Cutting a C₁₉H₁₃ anion with four hexagons into fragments: lower bounds in the Hubbard model

The neutral parent is C₁₉H₁₃, with the SMILES [CH2]c1cc2cc3ccccc3cc2c2ccccc12. Its 19 carbons, numbered in that order, have one π orbital each, and the 22 bonds are 1–2–…–19, 2–19, 4–13, 6–11 and 14–19. The Hamiltonian is H = −t Σ hᵢⱼ + U Σ nᵢ↑nᵢ↓, where hᵢⱼ = Σσ (c†ᵢσ cⱼσ + h.c.) hops along a bond. Here t = 1 and U = 12, so energies are in units of t.

We bound E₀, the lowest energy of this finite lattice model with 20 π electrons, using interacting pieces of at most six atoms.

Bounds are rounded outwards (lower ones down, upper ones up, after a tiny safety margin that can shift even round values). Gaps and percentages come from the printed numbers.

From above, the best determinant found, with Sᶻ = 1, gives 7.218 and a matrix-product state of bond dimension 200 gives E₀ ≤ 5.227, with a hopping energy of −10.9. For a lower bound, put xᵢ = nᵢ − 1 and qᵢ = xᵢ²/2. Since Σxᵢ = 1, the on-site terms equal 12Σqᵢ + 6, and any multiple μ(Σxᵢ − 1) can be subtracted. If H is cut into pieces, E₀ is at least the sum of their lowest eigenvalues, each taken over all electron numbers N and spins S (Anderson's bound).

Start with the bonds. Each term is shared equally among those of the 22 pieces that contain it. Here μ = 5.4, which leaves a constant of 11.4. Like pieces share a row.

piece | how many | N, S | energy ≥
−h₁₂ + 12q₁ + 4q₂ − 5.4x₁ − 1.8x₂ | 1 | 3, 1/2 | −0.620
−h₂₃ + 4q₂ + 6q₃ − 1.8x₂ − 2.7x₃ | 10 | 3, 1/2 | −0.752
−h₂,₁₉ + 4(q₂ + q₁₉) − 1.8(x₂ + x₁₉) | 5 | 2, 0 | −0.829
−h₇₈ + 6(q₇ + q₈) − 2.7(x₇ + x₈) | 6 | 3, 1/2 | −0.701

So E₀ ≥ 11.4 − 0.620 − 10×0.752 − 5×0.829 − 6×0.701 = −5.091. The pieces' ground states disagree: ⟨q₂⟩ is 0.073 in {2, 19} but 0.299 in {1, 2} (the trial state has 0.054). Moving a little of a term to the piece where it contributes the higher energy raises the sum.

The next table tunes the shares, then adds a free-electron piece that spans the whole graph (its minimum is −Σ|one-electron levels|), and then lets overlapping pieces trade terms Sᵢ·Sⱼ, xᵢxⱼ and longer hops that cancel in the sum. Each entry has its own tuned μ. A piece that lies inside a larger one is dropped. A linking piece is a bond that those rings miss, with its neighbours if that makes at most six.

pieces | how many | atoms in each | equal | tuned | free piece | trades | gap/hopping energy | seconds
bonds | 22 | 2 | −4.29 | −4.25 | −3.83 | −3.83 | 83% | 4.2
stars (an atom and its neighbours) | 18 | 3–4 | 1.85 | 3.01 | 3.01 | 3.03 | 20% | 6.9
connected triples | 32 | 3 | 0.84 | 1.61 | 1.61 | 1.63 | 33% | 16
hexagons with linking pieces | 5 | 4–6 | 3.30 | 3.65 | 3.65 | 3.69 | 14% | 22
connected sets of four | 53 | 4 | 1.28 | 3.27 | 3.27 | 3.39 | 17% | 180
bonds with all their neighbours | 21 | 4–6 | 2.40 | 3.75 | 3.75 | 3.86 | 13% | 86

For the bonds with all their neighbours, the three steps remove 48%, 0% and 4% of the equal shares' gap.

Here is a whole certificate on the hexagons with linking pieces, with the shares from the column “tuned” rounded. Here μ = 4.2, which leaves a constant of 10.2. A piece's slack is its mean in the trial state less its bound.

piece | copies | N, S | energy ≥ | slack
−h₁₂ − 0.4h₂₃ − 0.6h₂,₁₉ + 12q₁ + 8.4q₂ + 2q₃ + 2.8q₁₉ − 4.2x₁ − 3x₂ − 0.8x₃ − 1.1x₁₉ | 1 | 4, 1 | −0.564 | 0.122
−0.6(h₂₃ + h₄,₁₃) − 0.4(h₂,₁₉ + h₁₄,₁₉) − (h₃₄ + h₁₃,₁₄) + 3.6q₂ + 10q₃ + 6.5q₄ + 6.7q₁₃ + 6.4q₁₄ + 2.8q₁₉ − 1.2x₂ − 3.4x₃ − 2.4x₄ − 2.5x₁₃ − 2.1x₁₄ − 0.8x₁₉ | 1 | 6, 0 | −1.417 | 0.531
−(h₄₅ + h₅₆ + h₁₁,₁₂ + h₁₂,₁₃) − 0.4(h₄,₁₃ + h₆,₁₁) + 5.5q₄ + 12(q₅ + q₁₂) + 5.7(q₆ + q₁₁) + 5.3q₁₃ − 1.8x₄ − 4.2(x₅ + x₁₂) − 1.9(x₆ + x₁₁) − 1.7x₁₃ | 1 | 6, 0 | −1.542 | 0.448
−(h₆₇ + h₇₈ + h₈₉ + h₉,₁₀ + h₁₀,₁₁) − 0.6h₆,₁₁ + 6.3(q₆ + q₁₁) + 12(q₇ + q₈ + q₉ + q₁₀) − 2.3(x₆ + x₁₁) − 4.2(x₇ + x₈ + x₉ + x₁₀) | 1 | 6, 0 | −1.520 | 0.320
−(h₁₄,₁₅ + h₁₅,₁₆ + h₁₆,₁₇ + h₁₇,₁₈ + h₁₈,₁₉) − 0.6h₁₄,₁₉ + 5.6q₁₄ + 12(q₁₅ + q₁₆ + q₁₇ + q₁₈) + 6.4q₁₉ − 2.1x₁₄ − 4.2(x₁₅ + x₁₆ + x₁₇ + x₁₈) − 2.3x₁₉ | 1 | 6, 0 | −1.543 | 0.191

So E₀ ≥ 10.2 − 0.564 − 1.417 − 1.542 − 1.520 − 1.543 = 3.614. The slacks add up to 1.612, which is this certificate's gap up to rounding, and 33% of that lies in the piece on {2, 3, 4, 13, 14, 19}. The best entry in the table of all the cuts gives 3.86 ≤ E₀ ≤ 5.227.